A ladder of bounds on the lowest ¹Σ⁺, ³Σ⁺ and ³Π levels of HeH₃³⁺ (line with spacings R, 3R/2 and R, R = 1.5 bohr)

Two electrons move in the continuum around fixed nuclei: He, H(1), H(2) and H(3) lie on a line in that order, with spacings R, 3R/2 and R, where R = 1.5. In atomic units Ĥ = h₁ + h₂ + 1/r₁₂, with h = −∇²/2 − 2/r_He − 1/r_H(1) − 1/r_H(2) − 1/r_H(3). Energies omit the nuclear repulsion, 1/1.5 + 2/1.5 + 1/2.25 + 1/3.75 + 2/3.75 + 2/5.25 ≈ 3.625. The point group is C∞v, of whose rotations about the z axis only multiples of 45° are used to sort the states. In each of the sectors ¹Σ⁺ (totally symmetric), ³Σ⁺ and ³Π (transforming like x), the levels are E₀ ≤ E₁ ≤ …, with each multiplet counted once. Enclose E₀.

Bounds are rounded outwards (lower ones and ρ down, upper ones up). Percentage gaps come from the printed numbers.

The simplest bound unites the centres. With the hydrogen-like g_A = −∇²/2 − 5/r_A, h = (2/5)g_He + (1/5)g_H(1) + (1/5)g_H(2) + (1/5)g_H(3), so dropping the repulsion and filling each g's shells gives at least −25 for singlets (1s²) and −15.625 for triplets (1s 2s). The states of h below −0.77 are counted by the eigenvalues above 1 of its Birman–Schwinger kernel. Expanding that in 1540 Sturmians, with a bound on the rest, shows that eigenvalue number 18 is at most 0.969, so there are only 17: 7×σ + 4×π + δ. Gaussian orbitals |i⟩ approximate those, and 4×σ + 3×π more allow for correlation. Bounds on their residuals prove h ≥ Σ eᵢ|i⟩⟨i| − 0.77(1 − P), where P projects on all 27. These are the main ones used below, with their radius about the centre of charge, their mean inverse distance from each kind of centre (which shows where they sit) and their e:

orbital | √⟨r²⟩ | ⟨1/r_He⟩ | ⟨1/r_H(1)⟩ | ⟨1/r_H(2)⟩ | ⟨1/r_H(3)⟩ | e
1σ | 2.10 | 1.91 | 0.78 | 0.29 | 0.20 | −3.1760
2σ | 1.86 | 0.50 | 0.78 | 0.85 | 0.50 | −2.1983
3σ | 2.30 | 0.53 | 0.79 | 0.74 | 0.67 | −1.9191
1π | 2.42 | 0.55 | 0.56 | 0.34 | 0.23 | −1.4739
4σ | 3.1 | 0.36 | 0.48 | 0.62 | 0.77 | −1.3358
5σ | 3.4 | 0.51 | 0.40 | 0.33 | 0.25 | −1.2212
2π | 3.0 | 0.35 | 0.37 | 0.46 | 0.37 | −1.1715
3π | 3.9 | 0.32 | 0.35 | 0.32 | 0.32 | −0.8735
4π | 4.4 | 0.30 | 0.30 | 0.25 | 0.22 | −0.8062

¹Σ⁺ has 11·12/2 (σ⊗σ) + 7·8/2 (π⊗π) + 1·2/2 (δ⊗δ) = 95 configurations. ³Σ⁺ has 11·10/2 (σ⊗σ) + 7·6/2 (π⊗π) = 76 configurations. ³Π has 11·7 (σ⊗π) + 7·1 (π⊗δ) = 84 configurations. Without repulsion a configuration has its bare energy, the sum of its e. A state with an electron outside P is only known to lie above −3.1760 − 0.77 = −3.9460, a ceiling on every bound from these orbitals. Bazley's projection restores part of the repulsion: by Cauchy–Schwarz, 1/r₁₂ is at least the operator that is (Q r₁₂ Q)⁻¹ on a set Q of configurations and 0 elsewhere, so that replacement lowers every level.

Alone in Q, a configuration is lifted by 1/⟨r₁₂⟩, which is less than its true ⟨1/r₁₂⟩, while the others stay at their bare energies. The lowest few are:

sector | configuration | bare | ⟨r₁₂⟩ | bare + 1/⟨r₁₂⟩ | ⟨1/r₁₂⟩
¹Σ⁺ | (1σ)² | −3.1760 − 3.1760 = −6.3520 | 1.142 | −5.48 | 1.20
¹Σ⁺ | 1σ 2σ | −3.1760 − 2.1983 = −5.3743 | 2.849 | −5.02 | 0.522
¹Σ⁺ | 1σ 3σ | −3.1760 − 1.9191 = −5.0951 | 3.100 | −4.77 | 0.553
¹Σ⁺ | 1σ 4σ | −3.1760 − 1.3358 = −4.5118 | 3.988 | −4.26 | 0.382
³Σ⁺ | 1σ 2σ | −3.1760 − 2.1983 = −5.3743 | 3.022 | −5.04 | 0.401
³Σ⁺ | 1σ 3σ | −3.1760 − 1.9191 = −5.0951 | 3.264 | −4.79 | 0.411
³Σ⁺ | 1σ 4σ | −3.1760 − 1.3358 = −4.5118 | 4.043 | −4.26 | 0.329
³Σ⁺ | 1σ 5σ | −3.1760 − 1.2212 = −4.3972 | 2.985 | −4.06 | 0.404
³Π | 1σ 1π | −3.1760 − 1.4739 = −4.6499 | 2.398 | −4.23 | 0.499
³Π | 1σ 2π | −3.1760 − 1.1715 = −4.3475 | 3.737 | −4.08 | 0.333
³Π | 1σ 3π | −3.1760 − 0.8735 = −4.0495 | 4.063 | −3.80 | 0.318
³Π | 1σ 4π | −3.1760 − 0.8062 = −3.9822 | 4.342 | −3.75 | 0.281

With Q made of all configurations of the lowest orbitals (22 s in all), each sector's first two levels are bounded as follows:

orbitals | size of Q in ¹Σ⁺ | E₀ ≥ | E₁ ≥ | size of Q in ³Σ⁺ | E₀ ≥ | E₁ ≥ | size of Q in ³Π | E₀ ≥ | E₁ ≥
1 | 1 | −5.4762 | −5.3743 | 0 | −5.3743 | −5.0951 | 0 | −4.6499 | −4.3475
2 | 3 | −5.4712 | −5.0951 | 1 | −5.0951 | −5.0435 | 0 | −4.6499 | −4.3475
3 | 6 | −5.4623 | −5.0209 | 3 | −5.0465 | −4.7052 | 0 | −4.6499 | −4.3475
5 | 7 | −5.4591 | −5.0208 | 3 | −5.0465 | −4.7052 | 3 | −4.3475 | −4.2328
7 | 16 | −5.4432 | −5.0191 | 10 | −5.0441 | −4.6891 | 5 | −4.3475 | −4.2294
12 | 25 | −5.4368 | −5.0175 | 16 | −5.0433 | −4.6875 | 14 | −4.2378 | −4.0495
17 | 39 | −5.4349 | −5.0172 | 27 | −5.0430 | −4.6860 | 32 | −4.2328 | −4.0351
21 | 61 | −5.4233 | −5.0165 | 46 | −5.0417 | −4.6789 | 50 | −4.2311 | −4.0301
27 | 95 | −5.3802 | −5.0115 | 76 | −5.0406 | −4.6707 | 84 | −4.2251 | −4.0234

For a normalized ψ of K symmetrized correlated Gaussians, λ = ⟨Ĥ⟩ is an upper bound and r = (Ĥ − λ)ψ is the residual. If λ < ρ ≤ E₁, then (Ĥ − E₀)(Ĥ − ρ) ≥ 0, which gives Temple's E₀ ≥ λ − ‖r‖²/(ρ − λ). Even with half its kinetic energy, h is certified to stay above −6.1. So with T the electrons' kinetic energy and any s > 0, Ĥ + c ≥ (T + s)/2 for c = 12.2 + s/2. Dividing the product by Ĥ + c discounts the residual's short wavelengths, and gives the weighted bound E₀ ≥ λ − μ(ρ + c)/(ρ − λ) for a certified μ ≥ 2⟨r|(T + s)⁻¹|r⟩. Both norms are rounded up far enough to cover the rounding of λ.

¹Σ⁺ has ρ = −5.012, s = 2 and c = 13.2:

K | λ | ‖r‖² | μ | Temple's bound | weighted bound | seconds
4 | −5.252 | 4.73 | 0.111 | −25.0 | −9.039 | 0.07
8 | −5.294 | 3.74 | 0.0505 | −18.6 | −6.761 | 0.2
16 | −5.314 | 2.07 | 0.0147 | −12.17 | −5.713 | 0.3
32 | −5.3196 | 1.15 | 0.00309 | −9.06 | −5.4019 | 0.8
64 | −5.3208 | 0.418 | 0.000451 | −6.68 | −5.3328 | 2.1
128 | −5.32098 | 0.219 | 4.56×10⁻⁵ | −6.030 | −5.32219 | 8.4
256 | −5.321004 | 0.0781 | 4.23×10⁻⁶ | −5.574 | −5.321117 | 30

In the last row ρ − λ = 0.309004, so the weighted bound subtracts 4.23×10⁻⁶·8.188/0.309004 ≤ 0.000113.

³Σ⁺ has ρ = −4.671, s = 2 and c = 13.2:

K | λ | ‖r‖² | μ | Temple's bound | weighted bound | seconds
4 | −4.928 | 3.66 | 0.119 | −19.2 | −8.878 | 0.09
8 | −4.996 | 3.56 | 0.0755 | −16.0 | −6.978 | 0.2
16 | −5.027 | 2.02 | 0.0217 | −10.71 | −5.547 | 0.4
32 | −5.0359 | 1.18 | 0.00517 | −8.27 | −5.1568 | 1
64 | −5.0378 | 0.539 | 0.000727 | −6.51 | −5.0548 | 3.0
128 | −5.03808 | 0.202 | 6.96×10⁻⁵ | −5.589 | −5.03970 | 9.1
256 | −5.038111 | 0.0810 | 6.68×10⁻⁶ | −5.259 | −5.038267 | 34

In the last row ρ − λ = 0.367111, so the weighted bound subtracts 6.68×10⁻⁶·8.529/0.367111 ≤ 0.000156.

³Π has ρ = −4.024, s = 5 and c = 14.7 (its Gaussians also reach ³Φ, which Bazley's bound puts above −3.9460):

K | λ | ‖r‖² | μ | Temple's bound | weighted bound | seconds
4 | −4.156 | 3.18 | 0.0540 | −28.3 | −8.524 | 0.1
8 | −4.199 | 2.53 | 0.0263 | −18.7 | −5.804 | 0.3
16 | −4.213 | 1.51 | 0.00932 | −12.21 | −4.740 | 0.7
32 | −4.2189 | 0.703 | 0.00184 | −7.83 | −4.3197 | 1.8
64 | −4.2198 | 0.386 | 0.000382 | −6.20 | −4.2407 | 4.5
128 | −4.22001 | 0.149 | 6.77×10⁻⁵ | −4.981 | −4.22370 | 14
256 | −4.220042 | 0.0694 | 1.57×10⁻⁵ | −4.575 | −4.220897 | 58

In the last row ρ − λ = 0.196042, so the weighted bound subtracts 1.57×10⁻⁵·10.676/0.196042 ≤ 0.000855.

Here are the lower bounds together. In brackets is each one's gap to the best upper bound, relative to the ionization energy (the ion's ground energy, from a separate trial function, less this level's upper bound: −3.175 + 5.321 = 2.146 for ¹Σ⁺, −3.175 + 5.038 = 1.863 for ³Σ⁺, −3.175 + 4.220 = 1.045 for ³Π).

method | ¹Σ⁺ | ³Σ⁺ | ³Π
united centres | −25 (917%) | −15.625 (568%) | −15.625 (1091%)
bare | −6.3520 (48%) | −5.3743 (18%) | −4.6499 (41%)
Bazley, one configuration | −5.4762 (7.2%) | −5.0951 (3.1%) | −4.3475 (12%)
Bazley, 27 orbitals | −5.3802 (2.8%) | −5.0406 (0.13%) | −4.2251 (0.48%)
Temple | −5.574 (12%) | −5.259 (12%) | −4.575 (34%)
weighted | −5.321117 (0.0053%) | −5.038267 (0.0084%) | −4.220897 (0.082%)
E₀ ∈ | [−5.321117, −5.321004] | [−5.038267, −5.038111] | [−4.220897, −4.220042]

³Σ⁺ − ¹Σ⁺ is in [0.282737, 0.283006], and the first row whose bound on ³Σ⁺ proves that order is "Bazley, one configuration". ³Π − ¹Σ⁺ is in [1.100107, 1.101075], and the first row whose bound on ³Π proves that order is "bare". Adding at least 3.625 for the centres puts ¹Σ⁺ above −1.697, at least 1.150 above separated ground-state He + H⁺ + H⁺ + H⁺ (at most −(2 − 5/16)² ≤ −2.847, by a screened 1s² trial function). Adding at least 3.625 for the centres puts ³Σ⁺ above −1.414, at least 1.086 above separated ground-state He⁺ + H + H⁺ + H⁺ (−2 − 1/2 = −2.5). The lowest triplet is ³Σ⁺, as the same methods give ³Π ≥ −4.220897 and at least −3.9460 in every other sector. The last trial functions have these means, which are not bounds (Σ runs over the electrons, and equivalent centres are averaged):

state | kinetic energy | r₁₂ | 1/r₁₂ | Σ1/r_He | Σ1/r_H(1) | Σ1/r_H(2) | Σ1/r_H(3)
¹Σ⁺ | 2.827 | 1.59 | 0.856 | 3.114 | 1.696 | 0.648 | 0.433
³Σ⁺ | 2.693 | 3.86 | 0.290 | 2.242 | 1.250 | 1.344 | 0.943
³Π | 2.421 | 3.33 | 0.356 | 2.276 | 1.230 | 0.704 | 0.511